Two bosons in a triple well, in one dimension

Two bosons (ħ = m = 1) move in the continuum on the whole line, in the potential v(x) = −2.5 exp(−(x + 3)²) − 2 exp(−x²) − 3 exp(−(x − 3)²). They have the Gaussian repulsion w(r) = 2 exp(−r²). E is the lowest level, and E′ the second level.

Bounds, including those on v, orbital energies and Onsager's cost, are rounded outwards (lower ones down, upper ones up). Gaps come from the printed numbers.

Cutting the line at ±9 with Neumann conditions can only lower E, and v ≥ −0.001 outside. With one or two particles out there, their repulsion dropped and the rest bounded as below, the energy is at least −1.973 − 0.001 = −1.974 or −2 × 0.001 = −0.002. So a lower bound for |x| < 9 holds on the whole line, up to −1.974.

Inside the cuts, orbitals 1 to 3 have energies of at least −1.973, −1.586, −1.207. Dropping w gives E ≥ −2 × 1.973 = −3.946.

Onsager: w is positive definite, so the two particles with countercharges 0.4, 0.3 and 0.7 at −3, 0 and 3 have energy ≥ 0, self-terms included. In place of their repulsion, v gains 0.4w(|x + 3|) + 0.3w(|x|) + 0.7w(|x − 3|), at a cost of ½(2 + 0.4² + 0.3² + 0.7²)w(0) + 0.33w(3) + 0.28w(6) ≤ 2.741. The new levels inside the cuts give E ≥ −2 × 0.996 − 2.741 = −4.733, worse than dropping w.

A preliminary trial state gives E ≤ −3.55. Bazley's inequality w ≥ P[P(w + c)⁻¹P]⁻¹P − c holds for any projection P and shift c > 0. If P keeps the orbital products with energy under the cutoff −3.55 + c, all others stay at or above −3.55, and a finite matrix gives the bound. For the orbitals (1,1) alone, ⟨w⟩ ≈ 1.338 would become 1/0.8007 − 0.3 ≈ 0.949 at c = 0.3. The cutoff −3.25 keeps (1,1) and (1,2), where 1/(w + 0.3) ≈ [[0.801, −0.039], [−0.039, 3.330]]. From unrounded entries and orbital energies, H becomes [[−2.995, 0.015], [0.015, −3.557]], which gives −3.558. The final trial state's main configurations in the first eight orbitals have these uncertified weights.
orbitals | energy | in that matrix's lowest state | in the final trial state
(1,2) | −1.973 − 1.586 = −3.559 | 0.9993 | 0.9993
(1,1) | −2 × 1.973 = −3.946 | 0.0007 | 0.0005
all others | – | under 0.0005 | 0.0002

Rayleigh–Ritz with walls at ±9 gives upper bounds, and gaps are relative to w's effect, 0.389.
c | cutoff | Neumann states | lower | upper | gap | time
0.3 | −3.25 | 2 | −3.55762 | −3.55723 | 0.10% | 20 ms
1.5 | −2.05 | 8 | −3.557477 | −3.557432 | 0.012% | 20 ms
3 | −0.55 | 32 | −3.5574630 | −3.5574541 | 0.0023% | 20 ms
So −3.5574630 ≤ E ≤ −3.5574541. Removing one particle leaves one particle in [−1.97244, −1.97243], costing 1.5850141 to 1.5850330.

The same method encloses the other states.
state | bound without w (inside the cuts) | main orbitals and weight | lower | upper | minus E
second level | −3.559 | (1,3), 91% | −3.162174 | −3.162155 | [0.3952801, 0.3953080]
third level | −3.180 | (2,3), 87% | −2.771479 | −2.771461 | [0.7859751, 0.7860020]

Other repulsions give:
w | E | E′ − E
0.2 exp(−r²) | [−3.81242, −3.81241] | [0.25484, 0.25486]
0.5 exp(−r²) | [−3.62012, −3.62011] | [0.06309, 0.06311]
exp(−r²) | [−3.55772, −3.55771] | [0.22894, 0.22896]
3 exp(−r²) | [−3.55734, −3.55733] | [0.41443, 0.41445]